Free energy of the hard-core lattice gas on the star (3.12.12) lattice

The infinite star (3.12.12) lattice has sites A to F in each cell (x,y). The bonds are A–B, A–C, A–F(0,−1), B–C, B–E(−1,0), C–D, D–E, D–F, E–F and their translates, where a bare letter means cell 0. Each site holds n = 0 or 1 particles. The Boltzmann weight has a factor (1 − nᵢnⱼ) for each bond and 2^nᵢ for each site. Z sums these weights on a box of N sites with free boundaries. Bound p = lim (ln Z)/N, which is −βf per site.

Bounds are rounded outwards (lower ones down, upper ones up). Gaps and percentages come from the printed numbers.

Give the states 0, 1 independent probabilities (1, 0) on A, B, D and E; (1/3, 2/3) on C and F, which breaks no exclusion. By Gibbs–Bogoliubov, p is at least any state's entropy plus its mean log weight, here 0.2122 + (2/9) ln 2, so p ≥ 0.3662.

Order the sites by y, then x, then letter, and write the weight as a product of one factor W per site, which depends on that site and on a few earlier ones, its shield. Summing over the last site turns its W into a number R(shield), and so on backwards, so each site multiplies Z by between min R and max R. Moving a positive factor from some sites in one W to their translates in another leaves p unchanged, and can make R more even. Each site is numbered 0, and its shield 1, 2, … is the first k of its list, but always includes those before the semicolon, with which it interacts.
A: F(0,−1); E(−1,0), F(1,−1), F(−1,0), F(2,−1), F(−2,0), F(3,−1)
B: A, E(−1,0); F(1,−1), F(−1,0), F(2,−1), F(−2,0), F(3,−1)
C: B, A; F(1,−1), F(−1,0), F(2,−1), F(−2,0), F(3,−1)
D: C; F(1,−1), F(−1,0), F(2,−1), F(−2,0), F(3,−1), F(−3,0)
E: D; F(1,−1), F(2,−1), F(−1,0), F(3,−1), F(−2,0), F(4,−1)
F: E, D; F(−1,0), F(2,−1), F(−2,0), F(1,−1), F(3,−1)
States that break an exclusion within the shield cannot occur, and are left out.

With nothing moved, only the sites that interact with site 0 matter.
A: W = (1 − n₀n₁) · 2^n₀, so R(0) = 1 + 2 = 3, R(1) = 1.
B: W = (1 − n₀n₁)(1 − n₀n₂) · 2^n₀, so R(00) = 1 + 2 = 3, R(01) = R(10) = R(11) = 1.
C: With the exclusion already obeyed on 1–2, W = (1 − n₀n₁)(1 − n₀n₂) · 2^n₀, so R(00) = 1 + 2 = 3, R(01) = R(10) = 1.
D: W = (1 − n₀n₁) · 2^n₀, so R(0) = 1 + 2 = 3, R(1) = 1.
E: W = (1 − n₀n₁) · 2^n₀, so R(0) = 1 + 2 = 3, R(1) = 1.
F: With the exclusion already obeyed on 1–2, W = (1 − n₀n₁)(1 − n₀n₂) · 2^n₀, so R(00) = 1 + 2 = 3, R(01) = R(10) = 1.
Hence 1 × 1 × 1 × 1 × 1 × 1 ≤ e^(6p) ≤ 3 × 3 × 3 × 3 × 3 × 3, and 0.000 ≤ p ≤ 1.099.

At k = 1, move factors from 1 of A to 0 of F; 1 of B to 0 of A; 2 of B to 0 of E; 2 of C to 0 of A; 1 of C to 0 of B; 1 of D to 0 of C; 1 of E to 0 of D; 2 of F to 0 of D and 1 of F to 0 of E.
A: W = (1 − n₀n₁) · 2^n₀ · (18/11)^n₁ · (19/26)^n₀ · (7/16)^n₀, so R(0) = 1 + 133/208 = 341/208, R(1) = 18/11.
B: W = (1 − n₀n₁)(1 − n₀n₂) · 2^n₀ · (26/19)^(n₁ + n₂) · (7/16)^n₀, so R(00) = 1 + 7/8 = 15/8, R(01) = R(10) = 26/19, R(11) = 676/361.
C: With the exclusion already obeyed on 1–2, W = (1 − n₀n₁)(1 − n₀n₂) · 2^n₀ · (16/7)^(n₁ + n₂) · (11/17)^n₀, so R(00) = 1 + 22/17 = 39/17, R(01) = R(10) = 16/7.
D: W = (1 − n₀n₁) · 2^n₀ · (17/11)^n₁ · (23/38)^n₀ · (9/20)^n₀, so R(0) = 1 + 207/380 = 587/380, R(1) = 17/11.
E: W = (1 − n₀n₁) · 2^n₀ · (19/26)^n₀ · (38/23)^n₁ · (9/20)^n₀, so R(0) = 1 + 171/260 = 431/260, R(1) = 38/23.
F: With the exclusion already obeyed on 1–2, W = (1 − n₀n₁)(1 − n₀n₂) · 2^n₀ · (11/18)^n₀ · (20/9)^(n₁ + n₂), and R = 1 + 11/9 = 20/9 always.
Hence 18/11 × 26/19 × 16/7 × 587/380 × 38/23 × 20/9 ≤ e^(6p) ≤ 341/208 × 15/8 × 39/17 × 17/11 × 431/260 × 20/9, and 0.561 ≤ p ≤ 0.616.

At k = 2, move factors from 1 of A to 0 of F; 1 of B to 0 of A; 2 of B to 0 of E; 2 of C to 0 of A; 1 of C to 0 of B; 1 of D to 0 of C; 1 of E to 0 of D; 2 of F to 0 of D; 1 of F to 0 of E and 1,2 of B to 0,2 of A.
A: W = (1 − n₀n₁) · 2^n₀ · (22/15)^n₁ · (9/17)^(n₀ − n₀n₂) · (11/25)^n₀, so R(00) = 1 + 198/425 = 623/425, R(01) = 1 + 22/25 = 47/25, R(10) = R(11) = 22/15.
B: W = (1 − n₀n₁)(1 − n₀n₂) · 2^n₀ · (17/9)^(n₁ − n₁n₂ + n₂) · (11/25)^n₀, so R(00) = 1 + 22/25 = 47/25, R(01) = R(10) = R(11) = 17/9.
C: With the exclusion already obeyed on 1–2, W = (1 − n₀n₁)(1 − n₀n₂) · 2^n₀ · (25/11)^(n₁ + n₂) · (12/19)^n₀, so R(00) = 1 + 24/19 = 43/19, R(01) = R(10) = 25/11.
D: W = (1 − n₀n₁) · 2^n₀ · (19/12)^n₁ · (20/29)^n₀ · (11/26)^n₀, so R(00) = R(01) = 1 + 220/377 = 597/377, R(10) = R(11) = 19/12.
E: W = (1 − n₀n₁) · 2^n₀ · (9/17)^n₀ · (29/20)^n₁ · (11/26)^n₀, so R(00) = R(01) = 1 + 99/221 = 320/221, R(10) = R(11) = 29/20.
F: With the exclusion already obeyed on 1–2, W = (1 − n₀n₁)(1 − n₀n₂) · 2^n₀ · (15/22)^n₀ · (26/11)^(n₁ + n₂), and R = 1 + 15/11 = 26/11 always.
Hence 623/425 × 47/25 × 43/19 × 19/12 × 320/221 × 26/11 ≤ e^(6p) ≤ 47/25 × 17/9 × 25/11 × 597/377 × 29/20 × 26/11, and 0.586 ≤ p ≤ 0.630.

Next, arbitrary moved factors are optimized for each side separately, the lower one by a local search. The upper bound is then the Markov entropy decomposition, which replaces the entropy per site by that of a site given its shield. Gaps are relative to Δ ≈ 0.595, the midpoint of the best bounds.
k | shield states | p ≥ | p ≤ | gap/Δ | time
1 | 16 | 0.587 | 0.615 | 4.7% | 0.1 s
2 | 22 | 0.5940 | 0.5954 | 0.24% | 0.1 s
3 | 44 | 0.59496 | 0.59511 | 0.025% | 0.2 s
4 | 80 | 0.595021 | 0.595048 | 0.0045% | 0.2 s
5 | 160 | 0.5950378 | 0.5950420 | 0.00071% | 0.2 s
6 | 320 | 0.59503980 | 0.59504029 | 8.2×10⁻⁵% | 0.4 s
7 | 640 | 0.595040106 | 0.595040171 | 1.1×10⁻⁵% | 0.9 s

The Bethe approximation, 0.6202, lies 4.2% of Δ above the best upper bound. At k = 6, the upper bound is 1.099 with nothing moved, 0.6147 with one-site factors, 0.5951056 with pairs, 0.59504056 with triples and 0.59504029 with four-site factors, as with all factors.

The local distribution that attains the k = 7 upper bound has, uncertified, ⟨nᵢ⟩ = 0.265, against 0.222 in the product state. With the weight 2^(nᵢ) changed to w^(nᵢ), the bounds on p are these.
w | product state ≥ | k = 6 ≥ | k = 6 ≤
5/4 | 0.270 | 0.47632162 | 0.47632171
3/2 | 0.305 | 0.52098982 | 0.52099000
5/3 | 0.326 | 0.54762309 | 0.54762335
2 | 0.366 | 0.59503980 | 0.59504029
5/2 | 0.417 | 0.65519402 | 0.65519498
3 | 0.462 | 0.7059155 | 0.7059172
5 | 0.597 | 0.8543970 | 0.8544019